The magnetization curve of the spin-½ Heisenberg strip of corner-sharing triangles with pendant spins

Each cell n ∈ ℤ has spins aₙ, bₙ and cₙ of length ½ (ħ = 1), and

H = H₀ − h Sᶻ_total, with H₀ = Σₙ [aₙ·bₙ + bₙ·aₙ₊₁ + aₙ·aₙ₊₁ + bₙ·cₙ].

Bound M, the ground state's Sᶻ per cell, for h ≥ 0.

Bounds on energies, M and h are rounded outwards (lower ones down, upper ones up). Widths come from the printed bounds.

Let e(h) be the ground-state energy per cell. At h = 1.25, the translates of

K = a₁·b₁ + b₁·a₂ + a₁·a₂ + b₁·c₁ − 0.625 aᶻ₁ − 0.625 aᶻ₂ − 1.25 bᶻ₁ − 1.25 cᶻ₁

add up to H. The sectors of K begin at 2.875 for total Sᶻ = −2 (1 state), −0.295 for −1 (4), −1.5 for 0 (6), −1.7682 for 1 (4) and −0.875 for 2 (1). The lowest is a root of 256λ³ + 512λ² + 84λ − 37. So e(1.25) ≥ −1.769.

Below, L ≤ e comes in the same way from clusters of up to ten spins, with the best added operator that cancels between translates. These are separate certificates, which are not printed, and L(1.25) = −1.6471 improves on the bound from K. A matrix-product state with ⟨H₀⟩ ≤ ε and magnetization m (both rounded safely) gives e ≤ U = ε − hm, rounded up. Reversing all spins shows that M ≥ 0 for h > 0. A ground state at h is a trial state at h′, so (h′ − h)M ≤ U(h) − L(h′), and the best h′ on each side gives the last column. A cluster certificate proves M = 1.5 for h > 3.001.

h | ε | m | U | L | proved M
0 | −1.2757 | 0 | −1.2757 | −1.311 | within ±0.12
0.25 | −1.2654 | 0.0793 | −1.2852 | −1.312 | 0 to 0.20
0.5 | −1.2217 | 0.1927 | −1.318 | −1.335 | 0.02 to 0.32
0.75 | −1.0205 | 0.5 | −1.3955 | −1.3971 | 0.24 to 0.51
1 | −1.0205 | 0.5 | −1.5205 | −1.522 | 0.493 to 0.507
1.25 | −1.0205 | 0.5 | −1.6455 | −1.6471 | 0.49 to 0.73
1.5 | −0.5671 | 0.8333 | −1.817 | −1.8267 | 0.67 to 1.03
1.75 | −0.3079 | 1 | −2.0579 | −2.073 | 0.92 to 1.09
2 | −0.3079 | 1 | −2.3079 | −2.332 | 0.96 to 1.15
2.25 | −0.0802 | 1.1084 | −2.5741 | −2.598 | 1.00 to 1.23
2.5 | 0.0897 | 1.1799 | −2.86 | −2.882 | 1.05 to 1.29
2.75 | 0.3156 | 1.2657 | −3.165 | −3.188 | 1.13 to 1.35
3 | 1.00001 | 1.5 | −3.49999 | −3.50001 | 1.24 to 1.5
3.25 | 1 | 1.5 | −3.875 | −3.875 | 1.5

The trial energy −1.0205 − 0.5h exceeds L(0.75) by at most 0.0016 and L(1.25) by at most 0.0016, so 0.5 − 0.0016/(h − 0.75) ≤ M ≤ 0.5 + 0.0016/(1.25 − h) in between. For 0.875 ≤ h ≤ 1.125, this keeps M within 0.487 to 0.513, where 1/2 is 1/3 of saturation. The trial state at h = 0.75 has, averaged over n, ⟨aᶻₙ⟩ = 0.321, ⟨bᶻₙ⟩ = −0.197, ⟨cᶻₙ⟩ = 0.376, ⟨aₙ·bₙ⟩ = −0.358, ⟨bₙ·aₙ₊₁⟩ = −0.358, ⟨aₙ·aₙ₊₁⟩ = 0.138 and ⟨bₙ·cₙ⟩ = −0.441.

The trial states stay at m ≈ 1 (2/3 of saturation) from h = 1.75 to 2, but with U − L up to 0.0241 there, M is held only loosely. The trial state at h = 1.75 has, averaged over n, ⟨aᶻₙ⟩ = 0.125, ⟨bᶻₙ⟩ = 0.383, ⟨cᶻₙ⟩ = 0.493, ⟨aₙ·bₙ⟩ = −0.105, ⟨bₙ·aₙ₊₁⟩ = −0.105, ⟨aₙ·aₙ₊₁⟩ = −0.257 and ⟨bₙ·cₙ⟩ = 0.158.

At h = 1, the rows 0.75 and 1.25 give (−1.3971 + 1.5205)/0.25 ≤ M ≤ (−1.5205 + 1.6471)/0.25. That interval depends on the cluster (a run of sites in the order a₁, b₁, c₁, a₂, …) as follows.

best of up to three clusters of each length, by the sum of both L | L(0.75) | L(1.25) | M(1) | width, as a part of saturation | time
a₁…a₂ | −1.50001 | −1.769 | 0.08 to 1.00 | 61% | 0.05 s
a₁…b₂ | −1.50001 | −1.752 | 0.08 to 0.93 | 57% | 0.1 s
c₁…b₃ | −1.50001 | −1.751 | 0.08 to 0.93 | 57% | 0.2 s
a₁…a₃ | −1.422 | −1.658 | 0.39 to 0.55 | 11% | 0.3 s
a₁…b₃ | −1.40511 | −1.6507 | 0.461 to 0.521 | 4.0% | 0.6 s
a₁…c₃ | −1.3982 | −1.6492 | 0.489 to 0.515 | 1.7% | 3 s
first table (up to 10 spins) | −1.3971 | −1.6471 | 0.493 to 0.507 | 0.93% | 14 s

The rounded table can't prove an exactly flat plateau, but it limits how wide one can be. A state of magnetization M has ⟨H₀⟩ ≥ L + hM for every row of the first table. To be a ground state it must lie at or below every trial energy, which is possible only between the fields listed here for chosen values of M.

M | ⟨H₀⟩ ≥ | lowest h | highest h
0 | −1.311 | 0 | (−1.2217 + 1.311)/0.1927 ≤ 0.47
1/2 | −1.022 | (−1.022 + 1.2217)/(0.5 − 0.1927) ≥ 0.64 | (−0.5671 + 1.022)/(0.8333 − 0.5) ≤ 1.37
1 | −0.323 | (−0.323 + 0.5671)/(1 − 0.8333) ≥ 1.46 | (−0.0802 + 0.323)/(1.1084 − 1) ≤ 2.24